Freezing one spin at a time: a lower bound for a C₁₃H₁₃ cation with one hexagon in the Hubbard model

The neutral parent is C₁₃H₁₃, with the SMILES [CH2]C(=C)c1cccc(C=C)c1C=C. Its 13 carbons, numbered in that order, have one π orbital each, and the 13 bonds are 1–2–3, 4–5–…–10, 11–12–13, 2–4, 4–11 and 8–11. The Hamiltonian is H = −t Σ hᵢⱼ + U Σ nᵢ↑nᵢ↓, where hᵢⱼ = Σσ (c†ᵢσ cⱼσ + h.c.) hops along a bond. Here t = 1 and U = 2, so energies are in units of t.

We bound E₀, the lowest energy of this finite lattice model with 12 π electrons, from below using only 13×13 matrices.

Bounds are rounded outwards (lower ones down, upper ones up), unless marked “about”. Gaps and percentages come from the printed numbers.

The Hückel levels are ±2.353, ±1.756, ±1.414, ±1.262, ±0.699, ±0.549 and 0, so 12 free electrons close a shell below a gap of 0.549. Minimizing the one-body part and the interaction separately gives about −16.07. From above, the best determinant found, with Sᶻ = 1, gives −10.437 and a matrix-product state of bond dimension 200 gives E₀ ≤ −11.173, a correlation energy of 0.736.

Every multiplet has a state with six electrons of each spin. Write H = H↑ + H↓, where H↑ has the up spins' one-body terms and half of the interaction. The down electrons don't move in H↑ (a Falicov–Kimball model), so its minimum is found by freezing them on six atoms, raising those by 1, and filling the lowest six levels. H↓ has the same minimum. There are 1,716 patterns, in 1,254 symmetry classes, and all were bounded in interval arithmetic in 0.09 s. These are the lowest eight and the highest two. A bond is cut if just one of its ends holds a frozen electron.

frozen on | equivalent patterns | bonds cut | moving electrons there | energy ≥
{1, 3, 4, 6, 10, 12} | 1 | 10 | 1.47 | −6.0852
{1, 3, 4, 6, 8, 10} | 1 | 11 | 1.48 | −6.0812
{1, 3, 4, 8, 10, 12} | 1 | 11 | 1.48 | −6.0812
{1, 3, 6, 8, 10, 12} | 1 | 10 | 1.48 | −6.0806
{1, 3, 7, 9, 11, 13} | 1 | 10 | 1.52 | −6.0528
{1, 3, 5, 7, 9, 13} | 1 | 9 | 1.51 | −6.0524
{1, 3, 4, 6, 10, 13} | 1 | 9 | 1.53 | −6.0406
{1, 3, 6, 8, 10, 13} | 1 | 9 | 1.53 | −6.0404
{4, 5, 6, 7, 8, 13} | 1 | 5 | not unique | −5.2532
{4, 5, 6, 7, 8, 11} | 1 | 3 | not unique | −5.1507

With {1, 3, 4, 6, 10, 12} frozen, the filled levels are −2.101, −1.449, −1, −0.886, −0.376 and −0.272, and the next is 1.000. Before rounding, the filled levels add up to the table's first energy, so E₀ ≥ 2×(−6.0852) = −12.1704. That closes 80% of the distance from −16.07 to the upper bound and leaves 136% of the correlation energy.

Nothing yet makes the frozen and the moving electrons share one density, as the two spins do at Sᶻ = 0 in any multiplet. Adding Σ wᵢ(nᵢ↑ − nᵢ↓) to H↑ and subtracting it from H↓ leaves H unchanged, and keeps the halves mirror images. A moving electron now pays wᵢ and a frozen one −wᵢ. The table gives mean densities per spin and atom for the pattern above, each rounded on its own, and tuned values of w, with w₁ = 0.

equivalent atoms | frozen | moving | trial state | w
1, 3 | 1 | 0.15 | 0.49 | 0
2 | 0 | 0.65 | 0.49 | 0.18
4 | 1 | 0.31 | 0.47 | 0.17
5 | 0 | 0.68 | 0.47 | 0.15
6 | 1 | 0.31 | 0.46 | 0.15
7 | 0 | 0.65 | 0.48 | 0.14
8 | 0 | 0.48 | 0.45 | 0.15
9 | 0 | 0.67 | 0.46 | 0.15
10 | 1 | 0.24 | 0.45 | 0.12
11 | 0 | 0.65 | 0.43 | 0.15
12 | 1 | 0.31 | 0.44 | 0.15
13 | 0 | 0.75 | 0.42 | 0.11

lowest patterns now | bonds cut | filled levels' sum ≥ | Σw over the pattern | energy ≥
{1, 4, 6, 8, 10, 12} | 12 | −5.1174 | 0.74 | −5.8574
{2, 5, 7, 9, 10, 11} | 11 | −4.9649 | 0.89 | −5.8549
{1, 2, 5, 7, 9, 11} | 11 | −5.0837 | 0.77 | −5.8537
{2, 5, 8, 10, 11, 13} | 11 | −4.9935 | 0.86 | −5.8535
{5, 6, 8, 10, 11, 13} | 8 | −5.0235 | 0.83 | −5.8535
{1, 2, 5, 7, 9, 12} | 10 | −5.0832 | 0.77 | −5.8532

So E₀ ≥ 2×(−5.8574) = −11.7148, and the gap shrinks by 46%, to 74% of the correlation energy. For other U and electron numbers N the same steps give:

U | N | a lowest pattern at w = 0 | bonds cut | E₀ ≥ | with tuned w | E₀ ≤ (determinant)
−4 | 12 | {2, 5, 7, 9, 11, 13} | 13 | −32.560 | −32.344 | −30.010
0.5 | 12 | {1, 3, 4, 6, 10, 12} | 10 | −14.890 | −14.722 | −14.630
4 | 12 | {1, 3, 4, 6, 10, 12} | 10 | −9.880 | −9.351 | −6.880
8 | 12 | {1, 3, 4, 6, 10, 12} | 10 | −7.503 | −6.974 | −4.249
16 | 12 | {1, 3, 4, 6, 10, 13} | 9 | −5.717 | −5.327 | −2.988
2 | 10 | {1, 3, 10, 12, 13} | 4 | −12.815 | −12.129 | −11.096
2 | 14 | {2, 5, 7, 8, 9, 11, 13} | 10 | −10.171 | −9.715 | −8.437